Weighted cluster bounds for the spinless t–V model on a branched chain with three sites per cell at n = 4/9

Spinless fermions move on an infinite one-dimensional lattice with sites A, B and C in each cell. Each cell's bonds, with the far end's cell offset in brackets, are of three types:
  α: A–B
  β: A–C
  γ: B–B(1)
Coordination numbers are 2 for A, 3 for B, and 1 for C.

  H = Σ_bonds [−t T_ij + V n_i n_j],

with T_ij = c†_i c_j + h.c. and n_i = c†_i c_i. Here t = 1 and V = 1. There are n = 4/9 fermions per site, or 4/3 per cell, and e is the ground-state energy per site. How well do clusters of 2 to 14 sites bound e from below?

Bounds are rounded outwards (lower ones down, upper ones up), and levels are rounded down unless marked “about”. Unless stated otherwise, gaps and percentages come from the printed numbers.

Single bonds. Sharing each site's terms equally among its bonds writes H − μ Σ n_i, with μ = −1.4, as a sum of two-site operators h.
  α, 1 per cell (1 = A, 2 = B): h = −T_12 + n_1 n_2 + 0.7 n_1 + (7/15) n_2. With N = 0 to 2 fermions the lowest levels are 0, −0.4235 and 13/6.
  β, 1 per cell (1 = A, 2 = C): h = −T_12 + n_1 n_2 + 0.7 n_1 + 1.4 n_2. The levels are 0, 1.05 − 0.05√449 ≥ −0.0095 and 3.1.
  γ, 1 per cell (1 = B, 2 = B): h = −T_12 + n_1 n_2 + (7/15)(n_1 + n_2). The levels are 0, −8/15 and 29/15.
A cell has ⟨Σ n_i⟩ = 4/3, so e ≥ [−0.4235 − 0.0095 − 0.5334 − 1.4 × 4/3]/3 ≥ −0.9444.

Upper bounds come from trial states. Uncorrelated sites, filled at random, have energy 16/81. A Hartree–Fock state with about equal densities on equivalent sites gives e ≤ −0.5245. Matrix-product states of bond dimension 16, 40 and 100 give e ≤ −0.5313, −0.5316 and −0.5317. A gap is the distance from a lower bound to −0.5317, relative to the energy 16/81 + 0.5317 ≈ 0.7292 gained over the uncorrelated sites.

Anderson's clusters. Averaging a ground state over the lattice's symmetries keeps its energy and gives equivalent terms equal means. So if a cluster operator h has the same total coefficient, for each type of term, as one cell of H − μ Σ n_i, then 3e − (4/3)μ = ⟨h⟩, which is at least the lowest level λ of h over all sectors of particle number. Each bound has its own best μ, and a cluster's means refer to a mixture of the lowest states of h with the right density. Several clusters (I, II, …) may share h, and then their λ add. In equal sharing, each of them counts once for every symmetric copy that it has per cell. The table gives the lower bound on e when each total is shared equally, and when the shares are optimized. Sites are named by position, so B1 is site B of cell 1.
row | sites | bonds | largest sector | equal weights | optimized | gap | seconds
(a) | A0 B0 C0; A0 B0 B1 | 1α 1β; 1α 1γ | 3 | −0.7119 | −0.6849 | 21% | <0.1
(b) | A0 B0 C0 B1 | 1α 1β 1γ | 6 | −0.6398 | −0.6383 | 15% | <0.1
(c) | A0 B0 C0 A1 B1 | 2α 1β 1γ | 10 | −0.6855 | −0.6366 | 14% | <0.1
(d) | B0 A1 B1 C1 B2 | 1α 1β 2γ | 10 | −0.5859 | −0.5840 | 7.2% | <0.1
(e) | A0 B0 C0 A1 B1 C1 | 2α 2β 1γ | 20 | −0.6204 | −0.6204 | 12% | <0.1
(f) | A0 B0 C0 A1 B1 C1 B2 | 2α 2β 2γ | 35 | −0.5903 | −0.5743 | 5.8% | 0.2
(g) | A0 B0 C0 A1 B1 C1 A2 B2 | 3α 2β 2γ | 70 | −0.5994 | −0.5711 | 5.4% | 0.3
(h) | B0 A1 B1 C1 A2 B2 C2 B3 | 2α 2β 3γ | 70 | −0.5646 | −0.5535 | 3.0% | 0.1
(i) | A0 B0 C0 A1 B1 C1 A2 B2 C2 | 3α 3β 2γ | 126 | −0.5830 | −0.5697 | 5.2% | 0.2
(j) | A0 B0 C0 A1 B1 C1 A2 B2 C2 B3 | 3α 3β 3γ | 252 | −0.5625 | −0.5503 | 2.6% | 0.7
(k) | A0 B0 C0 A1 B1 C1 A2 B2 C2 A3 B3 C3 | 4α 4β 3γ | 924 | −0.5559 | −0.5482 | 2.3% | 1
(l) | A0 B0 C0 A1 B1 C1 A2 B2 C2 A3 B3 C3 A4 B4 | 5α 4β 4γ | 3432 | −0.5764 | −0.5445 | 1.8% | 15
(m) | B0 A1 B1 C1 A2 B2 C2 A3 B3 C3 A4 B4 C4 B5 | 4α 4β 5γ | 3432 | −0.5597 | −0.5424 | 1.5% | 6
With equal weights (c), (e), (f), (g), (i), (l) and (m) each lose to some smaller cluster. Optimized, (h) with 8 sites beats every equal-weight row.

Number the sites as listed, from 1. Row (a) has bonds α 12, β 13 in I and α 12, γ 23 in II. Its optimized weights, at μ = 0.07, round to
  h on I = −0.55 T_12 − T_13 + 0.49 n_1 n_2 + n_1 n_3 + 0.24 n_1 − 0.26 n_2 − 0.07 n_3.
  h on II = −0.45 T_12 − T_23 + 0.51 n_1 n_2 + n_2 n_3 − 0.31 n_1 + 0.1 n_2 + 0.09 n_3.
With 0, 1, 2, … fermions the lowest levels are about 0.00, −1.096, −1.100, 1.40 on I; 0.00, −1.050, −1.051, 1.39 on II. The proved minima give e ≥ [−1.1002 − 1.0508 + 0.07 × 4/3]/3 ≥ −0.6859. A separate certificate, not shown, has less rounded coefficients, and its own minima over all particle numbers give −0.6849.

Row (c) has bonds α 12 45, β 13, γ 25. Its optimized weights, at μ = −0.36, round to
  h = −0.98 T_12 − 0.02 T_45 − T_13 − T_25 + 0.66 n_1 n_2 + 0.34 n_4 n_5 + n_1 n_3 + n_2 n_5 + 0.54 n_1 − 0.18 n_4 + 0.19 n_2 + 0.17 n_5 + 0.36 n_3.
The levels are about 0.00, −1.29, −1.430, −1.430, 0.58, 4.08. The proved minimum gives e ≥ [−1.4298 − 0.36 × 4/3]/3 = −0.6366.

Row (d) has bonds α 23, β 24, γ 13 35. Its optimized weights, at μ = 0.29, round to
  h = −T_23 − T_24 − (T_13 + T_35)/2 + n_2 n_3 + n_2 n_4 + (n_1 n_3 + n_3 n_5)/2 − 0.29 n_2 − 0.3(n_1 + n_5)/2 + 0.01 n_3 − 0.29 n_4.
The levels are about 0.00, −1.71, −2.139, −2.138, −1.02, 2.13. The proved minimum gives e ≥ [−2.1387 + 0.29 × 4/3]/3 ≥ −0.5841. Keeping more decimals of the minimum gives −0.5840.

Row (h) has bonds α 23 56, β 24 57, γ 13 36 68. In its certificate, at μ = 0.08, h is the sum over rows of the coefficient times the average of the operators.
operators | equal share | mean at equal shares (uncertified) | optimized coefficient, rounded
T_ij on γ bonds, total −1:
  T_13, T_68 | 2/3 | 0.65 | −0.48
  T_36 | 1/3 | 0.32 | −0.52
n_i n_j on γ bonds, total 1:
  n_1 n_3, n_6 n_8 | 2/3 | 0.05 | 0.61
  n_3 n_6 | 1/3 | 0.08 | 0.39
n_i on B, total −0.08:
  n_1, n_8 | 1/2 | 0.47 | −0.04
  n_3, n_6 | 1/2 | 0.35 | −0.04
The terms that leave no choice add −(T_23 + T_56)/2 − (T_24 + T_57)/2 + (n_2 n_3 + n_5 n_6)/2 + (n_2 n_4 + n_5 n_7)/2 − 0.08(n_2 + n_5)/2 − 0.08(n_4 + n_7)/2.
The levels are about 0.00, −0.97, −1.60, −1.768, −1.766, −1.44, −0.66, 0.75, 2.76. The proved minimum gives e ≥ [−1.7681 + 0.08 × 4/3]/3 ≥ −0.5539. A separate certificate with less rounded coefficients gives −0.5535. Equal weights let ⟨T_13⟩ exceed ⟨T_36⟩ by 0.33, and the optimum brings both to about 0.54.

Reweighting (h) gains 0.0111, or 34% of its gap at equal weights. By the unrounded bounds of separate runs, reweighting only T_ij gives 99% of that gain, only n_i gives 22% and only n_i n_j gives 15%. Reweighting all but T_ij gives 82%, all but n_i gives over 99% and all but n_i n_j gives over 99%.

The gap 0.0218 of (h) splits among the terms of H by the difference of their uncertified means:
term | coefficient per site | mean in the bound | in the best trial state | part of the gap
T_ij on α bonds | −1/3 | 0.4270 | 0.4062 | 0.007
T_ij on β bonds | −1/3 | 0.8763 | 0.8838 | −0.003
T_ij on γ bonds | −1/3 | 0.5355 | 0.4919 | 0.015
n_i n_j on α bonds | 1/3 | 0.0977 | 0.1005 | 0.001
n_i n_j on β bonds | 1/3 | 0.0267 | 0.0260 | −0.0002
n_i n_j on γ bonds | 1/3 | 0.0540 | 0.0603 | 0.002

Result: −0.5424 ≤ e ≤ −0.5317, a gap of 1.5%. The lower bound comes from row (m), by a separate certificate that is not shown.